Ranking eight arrangements of Li₂H₂⁶⁺ at R = 1.25 bohr

Two electrons (three for doublets and quartets) move in the continuum around fixed charges Z = 3, 3, 1 and 1. In atomic units Ĥ is the sum of h = −∇²/2 − ΣZ/r for each electron and the Coulomb energies among the electrons and among the centres. With R = 1.25, the shapes are:
(a) Li(1), Li(2), H(1) and H(2) lie on a line in that order, with spacings R, 2R and R (C∞v)
(b) Li(1), Li(2) and H(2) form an equilateral triangle, at a distance R from H(1) at its centre (C2v, in the yz plane)
(c) Li(2), H(1) and H(2) form an equilateral triangle, at a distance R from Li(1) at its centre (C2v, in the yz plane)
(d) Li(1), H(1), Li(2) and H(2) go round a square of side R (D2h, in the xy plane, with Li(1) at (0.88, 0, 0) and H(1) at (0, 0.88, 0))
(e) Li(1), Li(2), H(1) and H(2) go round a square of side R (C2v, in the yz plane)
(f) Li(1), Li(2), H(1) and H(2) form a regular tetrahedron of edge R (C2v, with Li(1) at (0.63, 0, 0.22))
(g) H(1), Li(1), H(2) and Li(2) go round a rhombus of side R, whose angle at H(1) is 60° (D2h, in the xy plane, with H(1) at (1.08, 0, 0) and Li(1) at (0, 0.63, 0))
(h) Li(1), H(1), Li(2) and H(2) go round a rhombus of side R, whose angle at Li(1) is 60° (D2h, in the xy plane, with Li(1) at (1.08, 0, 0) and H(1) at (0, 0.63, 0))
How are their lowest singlets, triplets, doublets and quartets ordered?

Bounds are rounded outwards (lower ones down, upper ones up). Widths come from the printed bounds.

Each shape's own Coulomb energy, and certified bounds on its lowest one-electron levels, are:

shape | centres' energy | lower bounds on the levels of h
(a) | 1/1.25 + 9/1.25 + 3/2.5 + 2·3/3.75 + 3/5 = 11.4 | 1σ −7.955, 2σ −6.864, 1π −3.781
(b) | 1/1.25 + 2·3/1.25 + 2·3/2.165 + 9/2.165 ≈ 12.528 | 1a₁ −7.332, 1b₂ −7.122, 2a₁ −4.878
(c) | 2·3/1.25 + 9/1.25 + 1/2.165 + 2·3/2.165 ≈ 15.233 | 1a₁ −8.721, 2a₁ −7.495, 1b₂ −4.685
(d) | 4·3/1.25 + 1/1.7678 + 9/1.7678 ≈ 15.257 | 1ag −8.110, 1b₃u −7.638, 1b₂u −4.880
(e) | 1/1.25 + 2·3/1.25 + 9/1.25 + 2·3/1.768 ≈ 16.194 | 1a₁ −8.794, 1b₂ −7.666, 2a₁ −5.227
(f) | 1/1.25 + 4·3/1.25 + 9/1.25 = 17.6 | 1a₁ −9.103, 1b₁ −7.870, 2a₁ −5.409
(g) | 4·3/1.25 + 9/1.25 + 1/2.165 ≈ 17.262 | 1ag −9.071, 1b₂u −7.855, 1b₃u −5.289
(h) | 1/1.25 + 4·3/1.25 + 9/2.165 ≈ 14.557 | 1ag −7.720, 1b₃u −7.451, 2ag −5.082

The electrons' repulsion is positive, so filling those levels gives a lower bound, called bare. Bazley's bound restores part of the repulsion, by the Cauchy–Schwarz inequality 1/r₁₂ ≥ (Q r₁₂ Q)⁻¹ on a set Q of orbital pairs. Correlated Gaussians give the upper bound. If that lies below Bazley's bound ρ on the next level of the same symmetry (or a later one, if several are treated together), their residual, weighted by the inverse kinetic energy, gives a third lower bound (Temple and Lehmann). The lowest singlet has no node and so is totally symmetric, while for other spins the lower bounds are taken over every symmetry and Gaussians are tried in the likeliest. The leading configurations' weights are uncertified. Energies below include the centres' own, unrounded. Each enclosure's width is divided by the difference between the table's highest and lowest upper bounds, and braces group overlapping enclosures.

singlet | lowest found | bare | Bazley | best enclosure | width
(a) | ¹Σ⁺ (1σ)² 94% | −4.510 | −3.307 | [−3.2412683, −3.2412129] | 0.0014%
(b) | ¹A₁ (1a₁)² 67% | −2.136 | −1.471 | [−1.4331021, −1.4330582] | 0.0011%
(c) | ¹A₁ (1a₁)² 90% | −2.209 | −0.939 | [−0.858337, −0.858219] | 0.0030%
(d) | ¹Ag (1ag)² 82% | −0.964 | −0.062 | [−0.038073, −0.038045] | 0.00072%
(e) | ¹A₁ (1a₁)² 95% | −1.394 | −0.191 | [−0.1394154, −0.1393857] | 0.00076%
(f) | ¹A₁ (1a₁)² 95% | −0.606 | 0.611 | [0.670914, 0.671035] | 0.0031%
(g) | ¹Ag (1ag)² 95% | −0.881 | 0.335 | [0.3913081, 0.3913869] | 0.0020%
(h) | ¹Ag (1ag)² 72% | −0.884 | −0.167 | [−0.153899, −0.153866] | 0.00084%

So (a) < (b) < (c) < (h) < (e) < (d) < (g) < (f), with (a) the lowest of these by at least 1.8081108. Of 28 comparisons with the upper bounds, the bare bounds settle 13, Bazley's 27 and the best 28. Without the centres' energy the order is (f) < (g) < (e) < (c) < (d) < (h) < (a) < (b).

triplet | lowest found | bare | Bazley | best enclosure | width
(a) | ³Σ⁺ 1σ 2σ over 99% | −3.419 | −2.621 | [−2.5933678, −2.5933460] | 0.00054%
(b) | ³B₂ 1a₁ 1b₂ over 99% | −1.926 | −1.429 | [−1.3944308, −1.3944192] | 0.00029%
(c) | ³A₁ 1a₁ 2a₁ over 99% | −0.983 | −0.189 | [−0.1631745, −0.1631438] | 0.00076%
(d) | ³B₃u 1ag 1b₃u over 99% | −0.492 | 0.126 | [0.1379295, 0.1379487] | 0.00047%
(e) | ³B₂ 1a₁ 1b₂ over 99% | −0.266 | 0.540 | [0.5565736, 0.5565867] | 0.00032%
(f) | ³B₁ 1a₁ 1b₁ over 99% | 0.627 | 1.450 | [1.4690642, 1.4691169] | 0.0013%
(g) | ³B₂u 1ag 1b₂u over 99% | 0.335 | 1.155 | [1.1682918, 1.1683198] | 0.00069%
(h) | ³B₃u 1ag 1b₃u over 99% | −0.615 | −0.100 | [−0.0920400, −0.0920154] | 0.00061%

So (a) < (b) < (c) < (h) < (d) < (e) < (g) < (f), with (a) the lowest of these by at least 1.1989152. Of 28 comparisons with the upper bounds, the bare bounds settle 20, Bazley's 28 and the best 28. Without the centres' energy the order is (f) < (g) < (e) < (c) < (d) < (h) < (a) < (b).

doublet | lowest found | bare | Bazley | best enclosure | width
(a) | ²Σ⁺ | −11.374 | −8.108 | [−7.9324, −7.9159] | 0.72%
(c) | ²A₁ | −9.704 | −6.466 | [−6.3379, −6.2597] | 3.4%
(e) | ²B₂ | −9.060 | −5.773 | [−5.6331, −5.6188] | 0.62%

No doublet was sought for (b), (d), (f), (g) or (h). For the others (a) < (c) < (e), with (a) the lowest of these by at least 1.5780. Of 3 comparisons with the upper bounds, the bare bounds settle 0, Bazley's 3 and the best 3. Without the centres' energy the order is (e) < (c) < (a).

quartet | lowest found | bare | Bazley | best enclosure | width
(a) | ⁴Σ⁺ | −7.200 | −5.191 | [−5.191, −5.1557] | 1.8%
(c) | ⁴B₂ | −5.668 | −3.442 | [−3.4227, −3.3688] | 2.7%
(e) | ⁴B₂ | −5.493 | −3.212 | [−3.2115, −3.1774] | 1.7%

No quartet was sought for (b), (d), (f), (g) or (h). For the others (a) < (c) < (e), with (a) the lowest of these by at least 1.7330. Of 3 comparisons with the upper bounds, the bare bounds settle 0, Bazley's 3 and the best 3. Without the centres' energy the order is (e) < (c) < (a).